A lower bound worked in full for HNNH⁺, (3e, 3o)

The model geometry is planar C2h, with these bond lengths in Å: N1–N2 1.16; N1–H1, N2–H2 1.05. Angle: H1–N1–N2 126°. Dihedral: H1–N1–N2–H2 180°. H is the Coulomb Hamiltonian of 3 electrons in the 3 natural orbitals of a ²Ag CASSCF/cc-pVDZ solution, with 6 inner orbitals (3 ag, 3 bu) kept full.

Orbitals (C2h labels; main atomic weights):
1 (au): π(N1–N2); N 2p 99%
2 (ag): in-plane π*(N1–N2); N 2p 81%, N 2s 11%
3 (bg): π*(N1–N2); N 2p 100%

With E_pq = Σ_σ a†_pσ a_qσ, and leaving out the constant energy of the nuclei and inner orbitals, H = Σ h_pq E_pq + ½ Σ (pq|rs)(E_pq E_rs − δ_qr E_ps). The integrals below, rounded to whole millihartrees (mEh), define this finite model, whose lower bounds say nothing about the continuum. Those not related to them by permutation symmetry are zero.
h₁₁ = −1949, h₂₂ = −1712, h₃₃ = −1593
(11|11) = 570, (22|22) = 522, (33|33) = 620, (11|22) = 486, (11|33) = 581, (22|33) = 515
(12|12) = 17, (13|13) = 186, (23|23) = 25

Enclose its lowest doublet energy E by a trial state and a certificate short enough to check.

Energy bounds are rounded outwards (lower ones down, upper ones up), and floors on eigenvalues and the certificate's constant are rounded down. Gaps come from the printed energies.

The determinant Φ with occupations |210⟩ has E₀ = 2h₁₁ + h₂₂ + (11|11) + 2(11|22) − (12|12) = −4085. These orthogonal functions have its spin:
E₃₁²Φ/2, with coupling to Φ (13|13) = 186, lies −2h₁₁ + 2h₃₃ − (11|11) + (33|33) − 2(11|22) + 2(22|33) + (12|12) − (23|23) = 812 above it
On Φ and these, H − E₀ has the lower triangle [0; 186, 812]. The coefficients 1, −0.22 give E ≤ −4085 − 42.5392/1.0484 ≤ −4125.57. Full CI, which is numerically exact, gives E ≤ −4125.578, so the correlation energy E₀ − E is 40.578 mEh.

On 3 electrons, H is a sum over pairs of K = (h + h′)/2 + v, where h and h′ act on the pair's two electrons and v is their repulsion. A doublet has on average 1.5 singlet and 1.5 triplet pairs. Each costs at least K's lowest eigenvalue for its spin (the D condition). The normalized pair 11 has 2×(−1949)/2 + 570 = −1379.0, and 12 has (−1949 − 1712)/2 + 486 ± 17. Here are K's blocks, as rounded lower triangles, each with a floor on its eigenvalues that was proved by exact elimination.
Singlet 11, 22, 33: [−1379.0; 17.0, −1190.0; 186.0, 25.0, −973.0] ≥ −1451.6
Singlet 12: −1327.5
Singlet 13: −1004.0
Singlet 23: −1112.5
Triplet 12: −1361.5
Triplet 13: −1376.0
Triplet 23: −1162.5
So E ≥ −1.5×1451.6 − 1.5×1376.0 = −4241.4, a gap of 285% of the correlation energy.

Holes give the Q condition. The full shell has the Fock elements F₁₁ = −1949 + 570 + 2×486 − 17 + 2×581 − 186 = 552, F₂₂ = −1712 + 522 + 2×486 − 17 + 2×515 − 25 = 770 and F₃₃ = −1593 + 620 + 2×581 − 186 + 2×515 − 25 = 1008, and the energy tr(h + F) = −2924. Its 3 holes have −F for h and the same repulsion, and form 1.5 singlet and 1.5 triplet pairs.
Singlet 11, 22, 33: [18.0; 17.0, −248.0; 186.0, 25.0, −388.0] ≥ −461.8
Singlet 12: −158.0
Singlet 13: −13.0
Singlet 23: −349.0
Triplet 12: −192.0
Triplet 13: −385.0
Triplet 23: −399.0
So E ≥ −2924 − 1.5×461.8 − 1.5×399.0 = −4215.2, a gap of 221%.

Subtracting squares first does better. Let γ_pq = ⟨E_pq⟩ and Γ_pq,rs = Σ_στ ⟨a†_pσ a†_qτ a_sτ a_rσ⟩ = Γ_qp,sr = Γ_rs,pq in a real state, so that ⟨H⟩ = Σ h_pq γ_pq + ½ Σ (pr|qs) Γ_pq,rs. ‖B‖² is ⟨B†B⟩ summed over any spin components, P†_pq = a†_p↑a†_q↓ + a†_q↑a†_p↓ (one term if p = q), and σ_pq = a†_p σ a_q with Pauli's matrices.
s₁ = ‖σ₁₁ − 0.84σ₃₃ + 0.01σ₂₂‖² = 3γ₁₁ + 0.0003γ₂₂ + 2.1168γ₃₃ − 3Γ₁₁,₁₁ − 0.02Γ₁₂,₁₂ − 0.04Γ₁₂,₂₁ + 1.68Γ₁₃,₁₃ + 3.36Γ₁₃,₃₁ − 0.0003Γ₂₂,₂₂ + 0.0168Γ₂₃,₂₃ + 0.0336Γ₂₃,₃₂ − 2.1168Γ₃₃,₃₃
s₂ = ‖P†₁₁ + 0.22P†₃₃ + 0.03P†₂₂‖² = 1.0493 − γ₁₁ − 0.0009γ₂₂ − 0.0484γ₃₃ + 0.5Γ₁₁,₁₁ + 0.00045Γ₂₂,₂₂ + 0.0242Γ₃₃,₃₃ + 0.03Γ₁₁,₂₂ + 0.22Γ₁₁,₃₃ + 0.0066Γ₂₂,₃₃
s₃ = ‖σ₃₃ + 0.84σ₁₁ − 0.03σ₂₂‖² = 2.1168γ₁₁ + 0.0027γ₂₂ + 3γ₃₃ − 2.1168Γ₁₁,₁₁ + 0.0504Γ₁₂,₁₂ + 0.1008Γ₁₂,₂₁ − 1.68Γ₁₃,₁₃ − 3.36Γ₁₃,₃₁ − 0.0027Γ₂₂,₂₂ + 0.06Γ₂₃,₂₃ + 0.12Γ₂₃,₃₂ − 3Γ₃₃,₃₃

In ⟨H⟩ − 59.7s₁ − 459.4s₂ − 10.7s₃, these coefficients change:
constant: −1.0493×459.4 ≥ −482.05
γ₁₁: −1949 − 3×59.7 + 459.4 − 2.1168×10.7 ≈ −1691.35
γ₂₂: −1712 − 0.0003×59.7 + 0.0009×459.4 − 0.0027×10.7 ≈ −1711.63
γ₃₃: −1593 − 2.1168×59.7 + 0.0484×459.4 − 3×10.7 ≈ −1729.24
Γ₁₁,₁₁: 285 + 3×59.7 − 0.5×459.4 + 2.1168×10.7 ≈ 257.05
Γ₁₂,₁₂: 486 + 0.02×59.7 − 0.0504×10.7 ≈ 486.65
Γ₁₂,₂₁: 17 + 0.04×59.7 − 0.1008×10.7 ≈ 18.31
Γ₁₃,₁₃: 581 − 1.68×59.7 + 1.68×10.7 = 498.68
Γ₁₃,₃₁: 186 − 3.36×59.7 + 3.36×10.7 = 21.36
Γ₂₂,₂₂: 261 + 0.0003×59.7 − 0.00045×459.4 + 0.0027×10.7 ≈ 260.84
Γ₂₃,₂₃: 515 − 0.0168×59.7 − 0.06×10.7 ≈ 513.36
Γ₂₃,₃₂: 25 − 0.0336×59.7 − 0.12×10.7 ≈ 21.71
Γ₃₃,₃₃: 310 + 2.1168×59.7 − 0.0242×459.4 + 3×10.7 ≈ 457.36
Γ₁₁,₂₂: 17 − 0.03×459.4 ≈ 3.22
Γ₁₁,₃₃: 186 − 0.22×459.4 ≈ 84.93
Γ₂₂,₃₃: 25 − 0.0066×459.4 ≈ 21.97
Sharing each, unrounded, among its equal moments gives new integrals, and a new K.
Singlet 11, 22, 33: [−1177.25; 3.22, −1189.95; 84.93, 21.97, −814.53] ≥ −1196.64
Singlet 12: at least −1196.53
Singlet 13: at least −1190.26
Singlet 23: at least −1185.38
Triplet 12: at least −1233.15
Triplet 13: at least −1232.98
Triplet 23: at least −1228.80
So E ≥ −482.05 − 1.5×1196.64 − 1.5×1233.15 ≥ −4126.74, a gap of 2.9%, and with the short trial state −4126.74 ≤ E ≤ −4125.57.

What each square buys, with the weights optimized afresh each time:
square | E ≥ with those up to it | E ≥ with all but it
s₁ | −4161.1 | −4241.3
s₂ | −4136.0 | −4160.8
s₃ | −4126.7 | −4136.0

A semidefinite program over all squares of aa, a†a† and a†a (DQG) certifies −4125.637 (a gap of 0.15%, in 0.03 s). Adding T1 and T2′, the sums of two squares of cubic operators whose three-electron terms cancel, gives −4125.579 (exact but for rounding).